Lehmann's bounds on two ¹A′ levels of LiHeH₂⁵⁺ (60° rhombus, R = 1.25 bohr)

Two electrons move in the continuum around fixed nuclei: Li, He, H(1) and H(2) go round a rhombus of side R, whose angle at Li is 60°, where R = 1.25. In atomic units Ĥ = h₁ + h₂ + 1/r₁₂, with h = −∇²/2 − 3/r_Li − 2/r_He − 1/r_H(1) − 1/r_H(2). Energies omit the nuclear repulsion, 1/1.25 + 2·2/1.25 + 3/1.25 + 6/1.25 + 3/2.165 ≈ 12.586. The point group is Cs, with Li at (0.78, 0, 0), He at (−0.37, 0.50, 0), H(1) at (−1.37, −0.25, 0) and H(2) at (−0.23, −0.75, 0). In the sector ¹A′ (totally symmetric), the levels are E₀ ≤ E₁ ≤ …, with each multiplet counted once. Enclose the lowest few together.

Energy bounds are rounded outwards (lower ones and ρ down, upper ones up), and certified gaps are rounded up. The height above E₀ and its percentage come from the printed bounds.

The states of h below −1.15 are counted by the eigenvalues above 1 of its Birman–Schwinger kernel. Expanding that in 2024 Sturmians, with a bound on the rest, shows that eigenvalue number 30 is at most 0.985, so there are only 29: 19×a′ + 10×a″. Gaussian orbitals |i⟩ approximate those, and 5×a′ + 2×a″ more allow for correlation. Bounds on their residuals prove h ≥ Σ eᵢ|i⟩⟨i| − 1.15(1 − P), where P projects on all 36. These are the main ones used below, with their radius about the centre of charge, their mean inverse distance from each kind of centre (which shows where they sit) and their e:

orbital | √⟨r²⟩ | ⟨1/r_Li⟩ | ⟨1/r_He⟩ | ⟨1/r_H(1)⟩ | ⟨1/r_H(2)⟩ | e
1a′ | 0.874 | 2.76 | 0.98 | 0.51 | 0.87 | −7.536
2a′ | 0.949 | 1.19 | 1.96 | 0.84 | 0.90 | −5.666
3a′ | 1.19 | 0.83 | 1.01 | 0.77 | 1.40 | −4.257
4a′ | 1.6 | 0.73 | 0.83 | 1.28 | 0.81 | −3.312
5a′ | 1.8 | 0.87 | 0.64 | 0.46 | 0.60 | −2.975
6a′ | 1.6 | 0.84 | 0.80 | 0.57 | 0.71 | −2.788

Without repulsion a configuration has its bare energy, the sum of its e. A state with an electron outside P is only known to lie above −7.536 − 1.15 = −8.686, a ceiling on every bound from these orbitals. Bazley's projection restores part of the repulsion: by Cauchy–Schwarz, 1/r₁₂ is at least the operator that is (Q r₁₂ Q)⁻¹ on a set Q of configurations and 0 elsewhere, so that replacement lowers every level.

Alone in Q, a configuration is lifted by 1/⟨r₁₂⟩, which is less than its true ⟨1/r₁₂⟩, while the others stay at their bare energies. The lowest few are:

sector | configuration | bare | ⟨r₁₂⟩ | bare + 1/⟨r₁₂⟩ | ⟨1/r₁₂⟩
¹A′ | (1a′)² | −7.536 − 7.536 = −15.072 | 0.8068 | −13.83 | 1.71
¹A′ | 1a′ 2a′ | −7.536 − 5.666 = −13.202 | 1.145 | −12.33 | 1.24
¹A′ | 1a′ 3a′ | −7.536 − 4.257 = −11.793 | 1.371 | −11.06 | 0.924
¹A′ | (2a′)² | −5.666 − 5.666 = −11.332 | 1.121 | −10.44 | 1.25
¹A′ | 1a′ 4a′ | −7.536 − 3.312 = −10.848 | 1.870 | −10.31 | 0.762
¹A′ | 1a′ 5a′ | −7.536 − 2.975 = −10.511 | 1.686 | −9.92 | 0.806
¹A′ | 1a′ 6a′ | −7.536 − 2.788 = −10.324 | 1.575 | −9.69 | 0.854

That projection supplies a ρ ≤ Eₙ. Take the lowest n Ritz functions ψ of K correlated Gaussians, with upper bounds λ and residuals r = (Ĥ − λ)ψ. If their matrix of (Ĥ − x)(Ĥ − ρ) has k negative eigenvalues, then at least k levels lie between x and ρ, so Eₙ₋ₖ > x. That is Lehmann's bound. Even with half its kinetic energy, h is certified to stay above −13.2. So with T the electrons' kinetic energy and any s > 0, Ĥ + c ≥ (T + s)/2 for c = 26.4 + s/2. Dividing the product by Ĥ + c gives a weighted bound, in which (ρ + c)μ takes the place of ‖r‖² when x is near λ, for a certified μ ≥ 2⟨r|(T + s)⁻¹|r⟩. For comparison, "one by one" estimates the gap from applying that to single functions from the top down, each taking as its ρ the better of the result for the level above and Bazley's bound on it.

¹A′ has 24·25/2 (a′⊗a′) + 12·13/2 (a″⊗a″) = 378 configurations. With Q made from the lowest orbitals:

orbitals | size of Q | E₀ ≥ | E₁ ≥ | E₂ ≥
1 | 1 | −13.833 | −13.202 | −11.793
2 | 3 | −13.790 | −12.234 | −11.793
3 | 6 | −13.785 | −12.230 | −11.056
4 | 7 | −13.781 | −12.229 | −11.056
6 | 16 | −13.751 | −12.188 | −11.049
9 | 31 | −13.743 | −12.175 | −11.038
13 | 55 | −13.740 | −12.173 | −11.018
29 | 245 | −13.727 | −12.156 | −11.008
32 | 308 | −13.697 | −12.124 | −11.006
36 | 378 | −13.651 | −12.086 | −10.996

Take n = 2, ρ = −10.996, s = 5 and c = 28.9. In brackets is each Ritz value's gap to its weighted lower bound, with both rounded outwards:

K | λ₀ | λ₁ | seconds
8 | −13.437 (1.872) | −11.826 (2.713) | 0.2
16 | −13.502 (0.433) | −11.904 (1.539) | 0.4
32 | −13.523 (0.102) | −11.940 (0.446) | 0.9
64 | −13.528 (0.025) | −11.951 (0.090) | 2.7
128 | −13.5299 (0.0035) | −11.953 (0.015) | 9.8
256 | −13.53008 (0.00045) | −11.9534 (0.0020) | 36

At K = 256, the certified gaps compare with the estimates from the matrix's diagonal alone:

level | ‖r‖²/(ρ − λ) | unweighted gap | μ(ρ + c)/(ρ − λ) | weighted gap | one by one
E₀ | 0.737/2.53408 ≈ 0.29 | 0.30 | 6.28×10⁻⁵·17.904/2.53408 ≈ 0.00044 | 0.00045 | 0.00068
E₁ | 0.845/0.9574 ≈ 0.88 | 0.89 | 0.000102·17.904/0.9574 ≈ 0.0019 | 0.0020 | 0.0019

level | leading configurations (uncertified) | best enclosure | height above E₀
E₀ | (1a′)² 92%, 1a′ 2a′ 6% | [−13.53053, −13.53008] | —
E₁ | 1a′ 2a′ 90%, (1a′)² 5% | [−11.9554, −11.9534] | [1.57468, 1.57713] (±0.078%)